Uncertainty principles compared for a quartic-plus-sextic potential in three dimensions

(a) A particle in three dimensions has H = −∇² + V with V = r⁶/2 + r⁴/2 (ħ²/2m = 1). E₀ is its lowest energy. Find which inequalities for the kinetic energy T bound E₀, and how well.
(b) As in (a), with V = r⁶/2 + r⁴.
(c) As in (a), with V = r⁶/2 + 4r⁴.

Bounds are rounded outwards (lower ones down, upper ones up). Gaps and percentages come from the rounded numbers as printed.

(a) The ground state has no node, so work among radial states. Here ∇²ψ = ψ″ + 2ψ′/r, with weight r².

The radial field r^q has divergence (q + 2)r^(q − 1), so Cauchy–Schwarz gives 4T⟨r^(2q)⟩ ≥ (q + 2)²⟨r^(q − 1)⟩². The power means ⟨r^k⟩^(1/k) grow with k.

Hardy, q = −1. T ≥ (1/4)⟨1/r²⟩, so H ≥ U = r⁶/2 + r⁴/2 + 1/(4r²), and
  r²(U − 2/3) = r⁸/2 + r⁶/2 − 2r²/3 + 1/4 = (r² − 1/2)²(r⁴/2 + r² + 5/6) + (1/24)(r² − 1)² ≥ 0
gives E₀ ≥ 2/3 > 0.66.

Coulomb, q = 0. With s = 1/⟨1/r⟩, T ≥ 1/s², while ⟨r⁶⟩ ≥ s⁶ and ⟨r⁴⟩ ≥ s⁴. So ⟨H⟩ ≥ F = s⁶/2 + s⁴/2 + 1/s², and
  s²(F − 91/50) = s⁸/2 + s⁶/2 − 91s²/50 + 1 = (1/2)(s⁴ + s²/2 − 1)² + (7/8)(s² − 132/175)² + 19/8750 ≥ 0
gives E₀ ≥ 91/50 = 1.82.

Heisenberg, q = 1. With s = √⟨r²⟩, T ≥ 9/(4s²), while ⟨r⁶⟩ ≥ s⁶ and ⟨r⁴⟩ ≥ s⁴. So ⟨H⟩ ≥ F = s⁶/2 + s⁴/2 + 9/(4s²), and
  s²(F − 97/30) = s⁸/2 + s⁶/2 − 97s²/30 + 9/4 = (s² − 1)²(s⁴/2 + 3s²/2 + 43/30) + (16/15)(s² − 7/8)² ≥ 0
gives E₀ ≥ 97/30 > 3.23.

Upper bound. The mean energy of any trial state is at least E₀. The state ψ = e^(−ar²/2) has ⟨rⁿ⁺²⟩/⟨rⁿ⟩ = (n + 3)/(2a), and kinetic energy 3a/2. So ⟨H⟩ = 3a/2 + 105/(16a³) + 15/(8a²), which has a minimum near a = 2.07, and a = 2 gives E₀ ≤ 3 + 105/128 + 15/32 = 549/128 < 4.29.

A more flexible state does better. Take ψ = (1 + r²)φ with φ = e^(−3r²/2), so that ψ′/φ = −3r³ − r. Averaging over the normalized φ², ⟨rⁿ⁺²⟩/⟨rⁿ⟩ = (n + 3)/6, so ⟨r²⟩ = 1/2, ⟨r⁴⟩ = 5/12, ⟨r⁶⟩ = 35/72, ⟨r⁸⟩ = 35/48 and ⟨r¹⁰⟩ = 385/288. Then
  norm = ⟨r⁴ + 2r² + 1⟩ = 5/12 + 1 + 1 = 29/12
  kinetic = ⟨9r⁶ + 6r⁴ + r²⟩ = 35/8 + 5/2 + 1/2 = 59/8
  potential = ⟨r¹⁰/2 + 3r⁸/2 + 3r⁶/2 + r⁴/2⟩ = 385/576 + 35/32 + 35/48 + 5/24 = 1555/576
and E₀ ≤ (59/8 + 1555/576)/(29/12) = 5803/1392 < 4.17.

So 3.23 ≤ E₀ ≤ 4.17, a gap of 23% of the zero-point energy. Numerically (uncertified) E₀ ≈ 4.148. On the same scale the lower bounds 0.66, 1.82 and 3.23 miss it by 84%, 56% and 22%, and the upper bounds 4.29 and 4.17 by 3.4% and 0.53%.

(b) Hardy, q = −1. T ≥ (1/4)⟨1/r²⟩, so H ≥ U = r⁶/2 + r⁴ + 1/(4r²), and
  r²(U − 4/5) = r⁸/2 + r⁶ − 4r²/5 + 1/4 = (1/2)(r⁴ + r² − 2/3)² + (1/6)(r² − 2/5)² + 1/900 ≥ 0
gives E₀ ≥ 4/5 = 0.8.

Coulomb, q = 0. With s = 1/⟨1/r⟩, T ≥ 1/s², while ⟨r⁶⟩ ≥ s⁶ and ⟨r⁴⟩ ≥ s⁴. So ⟨H⟩ ≥ F = s⁶/2 + s⁴ + 1/s², and
  s²(F − 33/16) = s⁸/2 + s⁶ − 33s²/16 + 1 = s²(s² − 3/4)²(s²/2 + 7/4) + (75/32)(s² − 13/20)² + 5/512 ≥ 0
gives E₀ ≥ 33/16 > 2.06.

Heisenberg, q = 1. With s = √⟨r²⟩, T ≥ 9/(4s²), while ⟨r⁶⟩ ≥ s⁶ and ⟨r⁴⟩ ≥ s⁴. So ⟨H⟩ ≥ F = s⁶/2 + s⁴ + 9/(4s²), and
  s²(F − 11/3) = s⁸/2 + s⁶ − 11s²/3 + 9/4 = (1/2)(s⁴ + s² − 5/3)² + (7/6)(s² − 6/7)² + 1/252 ≥ 0
gives E₀ ≥ 11/3 > 3.66.

Upper bound. The state ψ = e^(−ar²/2) has ⟨rⁿ⁺²⟩/⟨rⁿ⟩ = (n + 3)/(2a), and kinetic energy 3a/2. So ⟨H⟩ = 3a/2 + 105/(16a³) + 15/(4a²), which has a minimum near a = 2.22, and a = 7/3 gives E₀ ≤ 7/2 + 405/784 + 135/196 = 527/112 < 4.71.

A more flexible state does better. Take ψ = (1 + 4r²/3)φ with φ = e^(−5r²/3), so that ψ′/φ = −40r³/9 − 2r/3. Averaging over the normalized φ², ⟨rⁿ⁺²⟩/⟨rⁿ⟩ = 3(n + 3)/20, so ⟨r²⟩ = 9/20, ⟨r⁴⟩ = 27/80, ⟨r⁶⟩ = 567/1600, ⟨r⁸⟩ = 15309/32000 and ⟨r¹⁰⟩ = 505197/640000. Then
  norm = ⟨16r⁴/9 + 8r²/3 + 1⟩ = 3/5 + 6/5 + 1 = 14/5
  kinetic = ⟨1600r⁶/81 + 160r⁴/27 + 4r²/9⟩ = 7 + 2 + 1/5 = 46/5
  potential = ⟨8r¹⁰/9 + 28r⁸/9 + 19r⁶/6 + r⁴⟩ = 56133/80000 + 11907/8000 + 3591/3200 + 27/80 = 145989/40000
and E₀ ≤ (46/5 + 145989/40000)/(14/5) = 73427/16000 < 4.59.

So 3.66 ≤ E₀ ≤ 4.59, a gap of 20% of the zero-point energy. Numerically (uncertified) E₀ ≈ 4.569. On the same scale the lower bounds 0.80, 2.06 and 3.66 miss it by 82%, 55% and 20%, and the upper bounds 4.71 and 4.59 by 3.1% and 0.46%.

(c) Hardy, q = −1. T ≥ (1/4)⟨1/r²⟩, so H ≥ U = r⁶/2 + 4r⁴ + 1/(4r²), and
  r²(U − 6/5) = r⁸/2 + 4r⁶ − 6r²/5 + 1/4 = (r² − 1/3)²(r⁴/2 + 13r²/3 + 31/90) + (112/45)(r² − 7/24)² ≥ 0
gives E₀ ≥ 6/5 = 1.2.

Coulomb, q = 0. With s = 1/⟨1/r⟩, T ≥ 1/s², while ⟨r⁶⟩ ≥ s⁶ and ⟨r⁴⟩ ≥ s⁴. So ⟨H⟩ ≥ F = s⁶/2 + 4s⁴ + 1/s², and
  s²(F − 3) = s⁸/2 + 4s⁶ − 3s² + 1 = (s² − 1/2)²(s⁴/2 + 9s²/2 + 31/8) + (1/2)(s² − 1/4)² ≥ 0
gives E₀ ≥ 3.

Heisenberg, q = 1. With s = √⟨r²⟩, T ≥ 9/(4s²), while ⟨r⁶⟩ ≥ s⁶ and ⟨r⁴⟩ ≥ s⁴. So ⟨H⟩ ≥ F = s⁶/2 + 4s⁴ + 9/(4s²), and
  s²(F − 21/4) = s⁸/2 + 4s⁶ − 21s²/4 + 9/4 = (s² − 2/3)²(s⁴/2 + 14s²/3 + 2) + 4(s² − 7/12)² + s²/108 ≥ 0
gives E₀ ≥ 21/4 = 5.25.

Upper bound. The state ψ = e^(−ar²/2) has ⟨rⁿ⁺²⟩/⟨rⁿ⟩ = (n + 3)/(2a), and kinetic energy 3a/2. So ⟨H⟩ = 3a/2 + 105/(16a³) + 15/a², which has a minimum near a = 2.91, and a = 3 gives E₀ ≤ 9/2 + 35/144 + 5/3 = 923/144 < 6.410.

A more flexible state does better. Take ψ = (1 + r²)φ with φ = e^(−2r²), so that ψ′/φ = −4r³ − 2r. Averaging over the normalized φ², ⟨rⁿ⁺²⟩/⟨rⁿ⟩ = (n + 3)/8, so ⟨r²⟩ = 3/8, ⟨r⁴⟩ = 15/64, ⟨r⁶⟩ = 105/512, ⟨r⁸⟩ = 945/4096 and ⟨r¹⁰⟩ = 10395/32768. Then
  norm = ⟨r⁴ + 2r² + 1⟩ = 15/64 + 3/4 + 1 = 127/64
  kinetic = ⟨16r⁶ + 16r⁴ + 4r²⟩ = 105/32 + 15/4 + 3/2 = 273/32
  potential = ⟨r¹⁰/2 + 5r⁸ + 17r⁶/2 + 4r⁴⟩ = 10395/65536 + 4725/4096 + 1785/1024 + 15/16 = 261675/65536
and E₀ ≤ (273/32 + 261675/65536)/(127/64) < 6.312.

So 5.250 ≤ E₀ ≤ 6.312, a gap of 17% of the zero-point energy. Numerically (uncertified) E₀ ≈ 6.2976. On the same scale the lower bounds 1.200, 3.000 and 5.250 miss it by 81%, 52% and 17%, and the upper bounds 6.410 and 6.312 by 1.8% and 0.23%.